At which order in the interaction does each density-matrix bound fail? Aluminium trichloride (AlCl₃), (8e, 8o)

The model geometry is planar D3h, with these bond lengths in Å: each Al–Cl 2.08. H is the Coulomb Hamiltonian of 8 electrons in the 8 active orbitals of a ¹A₁ CASSCF/cc-pVDZ solution, with 28 inner orbitals (13 a₁, 2 a₂, 4 b₁, 9 b₂) kept full. The orbitals listed are the canonical Hartree–Fock orbitals of this H. This finite model is defined by its integrals in double precision, and its lower bounds say nothing about the continuum.

Orbitals (C2v labels; main atomic weights; outer means beyond the valence shells):
1 (a₁): σ(Al–Cl); Cl2/Cl3 3p 46%, Cl1 3p 23%
2 (a₁): σ(Al–Cl1); Cl1 3p 56%, Cl2/Cl3 3p 28%
3 (b₂): σ(Al–Cl2, Al–Cl3); Cl2/Cl3 3p 85%
4 (b₁): π(Al–Cl2, Al–Cl3); Cl2/Cl3 3p 90%, Al 3p 9%
5 (a₁), 6 (b₁): partly outer
7 (a₁), 8 (b₂): outer

The determinant Φ with occupations |22220000⟩ lies at −1620.6513 hartree. E is H's lowest singlet eigenvalue, in millihartree (mEh) from there, and −E will be called the correlation energy. Now let F be Φ's Fock operator and H(λ) = F + λ(H − F), with integrals again in double precision. E(λ) is its lowest singlet eigenvalue minus ⟨Φ|H(λ)|Φ⟩. How do the lower bounds on E(λ)/λ² depend on λ?

Energy bounds are rounded outwards (lower ones down, upper ones up). The gaps and percentages that follow come from the printed numbers.

⟨H⟩ is linear in the one- and two-electron density matrices (the moments), so its minimum under conditions that every state obeys is a lower bound, here certified in interval arithmetic. The minimizing moments are called the optimum. With annihilators a, occupations n = a†a and their total N, ⟨B†B⟩ ≥ 0 for any linear combination B of monomials aa (D), a†a† (Q) or a†a (G). For aaa (T1) or a†aa (T2), the three-electron terms cancel in ⟨B†B + BB†⟩ ≥ 0. The moments are spin-invariant, and obey the sum rules ⟨X(N − 8)⟩ = ⟨XS_z⟩ = 0 for X = 1 or a†a.

The orbital energies are −623, −548, −543, −502, 372, 434, 614, 633 mEh. As λ → 0, E/λ² tends to the MP2 energy. In it, moving electrons i,j → a,b gives −c(x² + y² − xy)/Δ, with the repulsion integrals x = (i,a|j,b) and y = (i,b|j,a), the rise Δ in orbital energies, and c = 1, 2 or 4 orderings of the indices. The largest terms are:
1,3 → 5,8: (1,5|3,8) = −45 and (1,8|3,5) = −33, so −4×(45² + 33² − 45×33)/2171 = −3.0
1,2 → 5,7: (1,5|2,7) = 44 and (1,7|2,5) = 33, so −4×(44² + 33² − 44×33)/2157 = −2.9
3,4 → 6,8: (3,6|4,8) = 7 and (3,8|4,6) = −35, so −4×(7² + 35² + 7×35)/2112 = −2.9
1,4 → 5,6: (1,5|4,6) = 29 and (1,6|4,5) = −2, so −4×(29² + 2² + 29×2)/1931 = −1.9
2,2 → 7,7: (2,7|2,7) = 62, so −62²/2324 = −1.7
3,3 → 8,8: (3,8|3,8) = 59, so −59²/2352 = −1.5
2,3 → 5,8: (2,5|3,8) = 26 and (2,8|3,5) = 25, so −4×(26² + 25² − 26×25)/2096 = −1.2
From unrounded integrals, all terms add up to −26.88 (uncertified).

Bounds on E/λ², from above by the numerically exact full-CI state Ψ, with each gap as a share of that correlation energy. Pauli caps each spin orbital at one electron, and – was not solved.
λ | weight of Φ | upper | D+Pauli | DQ | DG | DQG | DQG+T1 | DQG+T1+T2
1/32 | 0.99999 | −27.085 | −73692 (271977%) | −128.1 (373%) | −29.90 (10%) | −28.874 (6.6%) | −27.296 (0.78%) | –
1/16 | 0.99995 | −27.292 | −36966 (135346%) | −127.5 (367%) | −30.13 (10%) | −29.096 (6.6%) | −27.502 (0.77%) | –
1/8 | 0.9998 | −27.7187 | −18602 (67010%) | −126.5 (356%) | −30.59 (10%) | −29.554 (6.6%) | −27.926 (0.75%) | −27.7190 (0.0011%)
1/4 | 0.9991 | −28.6163 | −9419 (32815%) | −125.1 (337%) | −31.59 (10%) | −30.521 (6.7%) | −28.821 (0.72%) | −28.6170 (0.0024%)
1/2 | 0.9959 | −30.6216 | −4829 (15670%) | −122.7 (301%) | −33.82 (10%) | −32.70 (6.8%) | −30.842 (0.72%) | −30.6252 (0.012%)
1 | 0.978 | −35.7592 | −2537 (6995%) | −123.7 (246%) | −39.63 (11%) | −38.32 (7.2%) | −36.113 (0.99%) | −35.7819 (0.063%)
2 | 0.796 | −55.305 | −1408 (2446%) | −759 (1272%) | −62.94 (14%) | −60.55 (9.5%) | −57.167 (3.4%) | −55.549 (0.44%)
−1/2 | 0.9975 | −24.0240 | −4710 (19505%) | −155.1 (546%) | −26.56 (11%) | −25.609 (6.6%) | −24.284 (1.1%) | −24.0258 (0.0075%)
−1 | 0.992 | −21.7613 | −2618 (11931%) | −268 (1132%) | −24.11 (11%) | −23.259 (6.9%) | −22.096 (1.5%) | −21.7685 (0.033%)
seconds at λ = 1 | – | – | 0.05 | 0.06 | 0.1 | 0.1 | 0.3 | 2.7

If a gap in E goes as λᵖ, then doubling λ multiplies the gap in E/λ² by 2ᵖ⁻².
conditions | λ | p
D+Pauli | 1/32 to 1/16 | 2 + log₂(36938.708/73664.915) = 1.0
DQ | 1/32 to 1/16 | 2 + log₂(100.208/101.015) = 2.0
DG | 1/32 to 1/16 | 2 + log₂(2.838/2.815) = 2.0
DQG | 1/32 to 1/16 | 2 + log₂(1.804/1.789) = 2.0
DQG+T1 | 1/32 to 1/16 | 2 + log₂(0.210/0.211) = 2.0
DQG+T1+T2 | 1/2 to 1 | 2 + log₂(0.0227/0.0036) = 4.7
To judge by these couplings: D+Pauli fails already at first order; DQ, DG, DQG and DQG+T1 get the second-order (MP2) term wrong; DQG+T1+T2 has an error that falls much faster than λ².

An eigenvalue is the least value of a condition's mean square over B with coefficients of norm 1. These are uncertified, like the moments below (– if above −10⁻⁵).
λ | 1/8 | 1/4 | 1/2 | 1 | 2 | −1/2 | −1
G at the DQ optimum | −0.0081 | −0.032 | −0.12 | −0.51 | −3.0 | −0.12 | −0.90
T1 at the DQG optimum | −0.00003 | −0.00012 | −0.00053 | −0.0027 | −0.022 | −0.00034 | −0.0010
T2 at the DQG optimum | −0.00004 | −0.00016 | −0.00073 | −0.0037 | −0.032 | −0.00046 | −0.0015

At λ = 1/4, the DQ optimum violates G, for example on orbitals 6 [partly outer] and 8 [outer]. Take B₁ = a†₈↓a₆↓ and B₂ = a†₆↑a₈↑.
rounded mean of | Ψ | DQ
B₁†B₁ = n₆↓(1−n₈↓) = n₆↓ − n₆↓n₈↓ | 0.0002 | −0.0004
B₂†B₂ = (1−n₆↑)n₈↑ = n₈↑ − n₆↑n₈↑ | 0.0002 | −0.0004
B₁†B₂ = a†₆↓a₈↓a†₆↑a₈↑ = a†₆↑a†₆↓a₈↓a₈↑ | 0.0001 | 0.0012
The last column's −0.0004 for B₁ is already impossible, and the cross term makes it worse. For B = B₁ − B₂, ⟨B†B⟩ = −0.0004 − 0.0004 − 2×0.0012 = −0.0032, against 0.0002 in Ψ.

At λ = 1/4, the DQG optimum violates T1, for example on orbitals 3 [σ(Al–Cl2, Al–Cl3)], 4 [π(Al–Cl2, Al–Cl3)] and 6 [partly outer]. Take B₁ = a₆↑a₃↓a₃↑ and B₂ = a₆↑a₄↓a₄↑ (braces are anticommutators).
rounded mean of | Ψ | DQG
{B₁†, B₁} = n₃↑n₃↓n₆↑ + (1−n₃↑)(1−n₃↓)(1−n₆↑) = 1 − n₃↑ − n₃↓ − n₆↑ + n₃↑n₃↓ + n₃↑n₆↑ + n₃↓n₆↑ | 0.00023 | 0.00020
{B₂†, B₂} = n₄↑n₄↓n₆↑ + (1−n₄↑)(1−n₄↓)(1−n₆↑) | 0.00006 | −0.00001
{B₁†, B₂} = [n₆↑ + (1−n₆↑)]a†₃↑a†₃↓a₄↓a₄↑ = a†₃↑a†₃↓a₄↓a₄↑ | 0.00006 | 0.00008
The last column's −0.00001 for B₂ is already impossible, and the cross term makes it worse. For B = B₁ − 2B₂, ⟨B†B + BB†⟩ = 0.00020 − 4×0.00001 − 4×0.00008 = −0.00016, against 0.00023 in Ψ.

At λ = 2, the DQ optimum violates G, for example on orbitals 1 [σ(Al–Cl)], 3 [σ(Al–Cl2, Al–Cl3)], 5 [partly outer] and 8 [outer]. Take B₁ = a†₁↑a₃↓ and B₂ = a†₅↑a₈↓.
rounded mean of | Ψ | DQ
B₁†B₁ = (1−n₁↑)n₃↓ = n₃↓ − n₁↑n₃↓ | 0.041 | 0.017
B₂†B₂ = (1−n₅↑)n₈↓ = n₈↓ − n₅↑n₈↓ | 0.028 | −0.006
B₁†B₂ = a†₃↓a₁↑a†₅↑a₈↓ = a†₃↓a†₅↑a₈↓a₁↑ | 0.006 | −0.816
The last column's −0.006 for B₂ is already impossible, and the cross term makes it worse. For B = B₁ + B₂, ⟨B†B⟩ = 0.017 − 0.006 − 2×0.816 = −1.621, against 0.081 in Ψ.

At λ = 2, the DQG optimum violates T1, for example on orbitals 1 [σ(Al–Cl)], 2 [σ(Al–Cl1)], 5 [partly outer] and 7, 8 [outer]. Take B₁ = a₈↑a₇↑a₂↑ and B₂ = a₈↑a₅↑a₁↑.
rounded mean of | Ψ | DQG
{B₁†, B₁} = n₂↑n₇↑n₈↑ + (1−n₂↑)(1−n₇↑)(1−n₈↑) = 1 − n₂↑ − n₇↑ − n₈↑ + n₂↑n₇↑ + n₂↑n₈↑ + n₇↑n₈↑ | 0.028 | 0.043
{B₂†, B₂} = n₁↑n₅↑n₈↑ + (1−n₁↑)(1−n₅↑)(1−n₈↑) | 0.018 | 0.002
{B₁†, B₂} = [n₈↑ + (1−n₈↑)]a†₂↑a†₇↑a₅↑a₁↑ = a†₂↑a†₇↑a₅↑a₁↑ | −0.020 | −0.022
In the last column the cross term's size exceeds the Cauchy–Schwarz limit √(0.043×0.002) = 0.009. For B = B₁ + 2B₂, ⟨B†B + BB†⟩ = 0.043 + 4×0.002 − 4×0.022 = −0.037, against 0.020 in Ψ.

At λ = −1, the DG optimum violates Q, for example on orbitals 4 [π(Al–Cl2, Al–Cl3)] and 6 [partly outer]. Take B₁ = a†₆↑a†₆↓ and B₂ = a†₄↑a†₄↓.
rounded mean of | Ψ | DG
B₁†B₁ = (1−n₆↑)(1−n₆↓) = 1 − n₆↑ − n₆↓ + n₆↑n₆↓ | 0.99665 | 0.99666
B₂†B₂ = (1−n₄↑)(1−n₄↓) = 1 − n₄↑ − n₄↓ + n₄↑n₄↓ | 0.00054 | 0.00035
B₁†B₂ = a₆↓a₆↑a†₄↑a†₄↓ = a†₄↑a†₄↓a₆↓a₆↑ | 0.02086 | 0.02164
In the last column the cross term's size exceeds the Cauchy–Schwarz limit √(0.99666×0.00035) = 0.01868. For B = B₁ − 35B₂, ⟨B†B⟩ = 0.99666 + 1225×0.00035 − 70×0.02164 = −0.08939, against 0.19795 in Ψ.

The DQ gap is 23 times the DG gap with repulsion (λ = 1), and 105 times it with attraction (λ = −1).